Ising model on the strained honeycomb lattice, with J₁, J₂, J₄ and h

The infinite strained honeycomb lattice has sites (0,0), (0,2), repeated with periods (1,3) and (−1,3), with metric R² = 4x² + y². Each site has a spin σ = ±1, and H = Σ J σᵢσⱼ − Σ h σᵢ, counting each pair once, with couplings labelled by symmetry class.

class | R² | example | pairs per site
1 | 4 | (0,0) to (0,2) | 1/2
2 | 5 | (1,−1) to (0,0) | 1
4 | 16 | (0,0) to (2,0) | 1

Bound the ground-state energy per site, E₀, for (J₁, J₂, J₄, h) = (3, 1, 1, 6), (−3, 1, 1, 2), (2, 1, −1, 3), (3, −1, 1, 2), (−5, −3, 1, 1) and (−5, 1, 3, 4).

With spatial averages M = ⟨σ⟩ and C = ⟨σᵢσⱼ⟩, the energy per site is E = (1/2)J₁C₁ + J₂C₂ + J₄C₄ − hM. An inequality that holds in every state of a small cluster can be averaged over all the cluster's symmetry images. That makes it a linear constraint on these moments in any configuration, periodic or not. Below, a, b, c, … are the values on a cluster's sites, in order, and brackets give the classes of their pairs. Each step adds a constraint that the last optimum violates, and minimizes E again. The steps were picked from a wider search, with the final certificate known.

For (3, 1, 1, 6), E = −6M + (3/2)C₁ + C₂ + C₄. Term by term, E ≥ −19/2 at the moments (M, C₁, C₂, C₄) = (1, −1, −1, −1).
On the pair a (0,0), b (0,2) [in class 1], L₁ = ⟨(1−a)(1−b)⟩ = 1 − 2M + C₁ ≥ 0. It was −2 at the last optimum; now linear programming gives E ≥ −13/2 at (1, 1, −1, −1).
On (0,0), (2,0) [in class 4], L₂ = ⟨(1−a)(1−b)⟩ = 1 − 2M + C₄ ≥ 0. It was −2; now E ≥ −9/2 at (1, 1, −1, 1).
On (1,−1), (0,0) [in class 2], L₃ = ⟨(1−a)(1−b)⟩ = 1 − 2M + C₂ ≥ 0. It was −2; now E ≥ −7/2 at (0, −1, −1, −1).
On the triangle a (1,−1), b (0,0), c (2,0) [ab, ac in class 2; bc in 4], ⟨(a+b+c)²⟩ = 3 + 4C₂ + 2C₄ ≥ 1, as the sum is odd, so L₄ = 1 + 2C₂ + C₄ ≥ 0. It was −2; now E ≥ −19/6 at (1/3, −1/3, −1/3, −1/3).
The certificate is E + 19/6 = (3/2)L₁ + (5/6)L₂ + (2/3)L₃ + (1/6)L₄, in which no term is negative. From above, a search of periodic cells suggests σ = −1 only where 3x − y ≡ 0, 1 mod 9 (6-site cell). Per cell 2 of 3, 4 of 6 and 4 of 6 pairs are antiparallel, which matches the optimum, so E₀ = −19/6.
Relative to the ordering energy (a uniformly random configuration’s energy minus this one’s), 19/6, the gap went 200%, 105%, 42%, 11%, 0, and dropping one constraint reopens it to 74% (L₁), 42% (L₂), 42% (L₃) or 11% (L₄). For general couplings the multipliers are J₁/2 on L₁, (4J₄ + h − J₁ − 2J₂)/6 on L₂, (J₂ + h − J₁ − 2J₄)/3 on L₃ and (J₁ + 2J₂ + 2J₄ − h)/6 on L₄. Varying J₂ alone, the proof holds for 1/2 ≤ J₂ ≤ 7/2. Below 1/2 the structure is beaten by σ = +1 everywhere, with moments (1, 1, 1, 1). Above 7/2 it is beaten by σ = −1 only where y ≡ 0 mod 3 (2-site cell), with moments (0, −1, −1, 1).

For (−3, 1, 1, 2), E = −2M − (3/2)C₁ + C₂ + C₄. With L₁ to L₄, E ≥ −17/6 at (1/3, 1, −1/3, −1/3).
The certificate is E + 17/6 = (2/3)L₂ + (1/3)L₃ + (1/3)L₄ + (3/2)(1 − C₁). Take σ = −1 only where x ≡ 0 mod 3 (6-site cell). Per cell 0 of 3, 4 of 6 and 4 of 6 pairs are antiparallel, which matches the optimum, so E₀ = −17/6.
Relative to the ordering energy, 17/6, dropping one constraint reopens the gap to 24% (L₂), 24% (L₃) or 24% (L₄). As C₄ = −1/3 + (2/3)L₂ − (2/3)L₃ + (1/3)L₄, any configuration within ε of E₀ has −1/3 − 2ε ≤ C₄ ≤ −1/3 + ε.

For (2, 1, −1, 3), E = −3M + C₁ + C₂ − C₄. With L₁ to L₄, E ≥ −3 at (0, −1, −1, 1).
The certificate is E + 3 = L₁ + (1/2)L₃ + (1/2)(1 + C₂) + (1 − C₄). Take σ = −1 only where y ≡ 0 mod 3 (2-site cell). Per cell 1 of 1, 2 of 2 and 0 of 2 pairs are antiparallel, which matches the optimum, so E₀ = −3.
Relative to the ordering energy, 3, dropping one constraint reopens the gap to 33% (L₁) or 33% (L₃). For general couplings the multipliers are J₁/2 on L₁, (h − J₁)/2 on L₃, (J₁ + 2J₂ − h)/2 on (1 + C₂) and −J₄ on (1 − C₄). Varying h alone, the proof holds for 2 ≤ h ≤ 4. Above 4 the structure is beaten by σ = +1 everywhere, with moments (1, 1, 1, 1).

For (3, −1, 1, 2), E = −2M + (3/2)C₁ − C₂ + C₄. With L₁ to L₄, E ≥ −7/2 at (0, −1, 1, −1).
On the sites of L₄, (b+c−a)² ≥ 1 gives L₅ = 1 − 2C₂ + C₄ ≥ 0. It was −2; now E ≥ −5/2 at (0, −1, 0, −1).
The certificate is E + 5/2 = L₁ + (1/2)L₅ + (1/2)(1 + C₁) + (1/2)(1 + C₄). Take σ = −1 only where x + y ≡ 0 mod 4 (4-site cell). Per cell 2 of 2, 2 of 4 and 4 of 4 pairs are antiparallel, which matches the optimum, so E₀ = −5/2.
Relative to the ordering energy, 5/2, the gap went 40%, 0, and dropping one constraint reopens it to 40% (L₁) or 40% (L₅). The simpler choice of σ = +1 everywhere has moments (1, 1, 1, 1), so the certificate's nonzero terms are 1 + C₁ = 2 and 1 + C₄ = 2, and it lies (1/2)·2 + (1/2)·2 = 2 above the lower bound.

For (−5, −3, 1, 1), E = −M − (5/2)C₁ − 3C₂ + C₄. With L₁ to L₅, E ≥ −11/2 at (1, 1, 1, 1).
The certificate is E + 11/2 = (1/2)L₂ + (1/2)L₅ + (5/2)(1 − C₁) + 2(1 − C₂). Take σ = +1 everywhere. Per cell 0 of 1, 0 of 2 and 0 of 2 pairs are antiparallel, which matches the optimum, so E₀ = −11/2.
Relative to the ordering energy, 11/2, dropping one constraint reopens the gap to 18% (L₅). Dropping just L₂ costs nothing. As M = 1 − (1/2)L₂ + (1/2)L₅ − (1 − C₂), and M ≤ 1 always, any configuration within ε of E₀ has 1 − ε ≤ M ≤ 1.

For (−5, 1, 3, 4), E = −4M − (5/2)C₁ + C₂ + 3C₄. With L₁ to L₅, E ≥ −11/2 at (0, 1, 0, −1).
The certificate is E + 11/2 = 2L₂ + (1/2)L₄ + (5/2)(1 − C₁) + (1/2)(1 + C₄). Take σ = −1 only where 3x − y ≡ 0, 10 mod 12 (4-site cell). Per cell 0 of 2, 2 of 4 and 4 of 4 pairs are antiparallel, which matches the optimum, so E₀ = −11/2.
Relative to the ordering energy, 11/2, dropping one constraint reopens the gap to 36% (L₂) or 18% (L₄). The simpler choice of σ = +1 everywhere has moments (1, 1, 1, 1), so the certificate's nonzero terms are L₄ = 4 and 1 + C₄ = 2, and it lies (1/2)·4 + (1/2)·2 = 3 above the lower bound.

The searches whose results were kept took 0.2 s.